A Delsarte–Yudin test of 5 mutually unbiased bases in dimension 5 as a ground state of (1 − r²)⁴ on ℂP⁴

N = 25 pure states of a system with 5 levels act as classical particles. Unit vectors x and y have the distance r = √(1 − |⟨x,y⟩|²). The energy E sums (1 − r²)⁴ over all 300 pairs, and E₀ is its minimum. The candidate is 5 of the 6 mutually unbiased bases that are known to exist here.

Bounds are rounded outwards (lower ones down, upper ones up). Unlike other decimals, differences from a bound (also as percentages) use its printed value.

A vector is orthogonal to the 4 others of its basis, and has squared overlap 1/5 with the 20 in other bases.

With t = |⟨x,y⟩|², a pair has f(t) = t⁴. The zonal polynomials of ℂP⁴ are P₁ = (5t − 1)/4, P₂ = (21t² − 12t + 1)/10, P₃ = (84t³ − 84t² + 21t − 1)/20, … Decimals are calculated from unrounded values, and then rounded.
t | partners n | f | P₁ | P₂ | P₃
0 | 4 | 0 | −1/4 | 1/10 | −1/20
1/5 | 20 | 1/625 | 0 | −7/125 | 16/625
So E/N = ½ Σ n f = 2/125. The candidate's structure factors S_k = 1 + Σ n P_k are S₁ = 0, S₂ = 7/25, S₃ = 164/125, so it's a 1-design. Any configuration's S_k are sums of squares, and for h = Σ c_k P_k,
2E/N = 25c₀ − h(1) + Σ n (f − h) + Σ_(k≥1) c_k S_k.
A bound needs h ≤ f and c₁, c₂, … ≥ 0.

Interpolating f at its own 0, 1/5, 1/5 gives Newton coefficients 0, 1/125, 3/25, and h = 3/625 + (184/4375) P₁ + (2/35) P₂. It proves E₀/N ≥ 0.00800, and misses the candidate by (c₂S₂)/2 ≈ 0.00800.

With S₁ = 0 the 24 partners have the mean t = 1/6, so Jensen's inequality suggests a tangent there. At t = 1/6, f = 1/1296 and f′ = 1/54, so the tangent is h = 1/720 + (2/135) P₁. The slack f − h = (1/12)(t − 1/6)²(1 + 4t + 12t²) is nonnegative on [0, 1). Hence E₀/N ≥ (25c₀ − h(1))/2 = (25 × 1/720 − 7/432)/2, and
0.00925 ≤ E₀/N ≤ 0.01600.

These bounds differ by 0.00675, which is 42% of the upper bound. Of the slack, 68.7% comes from t = 0 and 31.3% from t = 1/5. The candidate is not a ground state: numerical descent reaches a verified E/N ≤ 0.00926, which is below the candidate's E/N by 0.00674, or over 99% of the gap. So 0.00925 ≤ E₀/N ≤ 0.00926.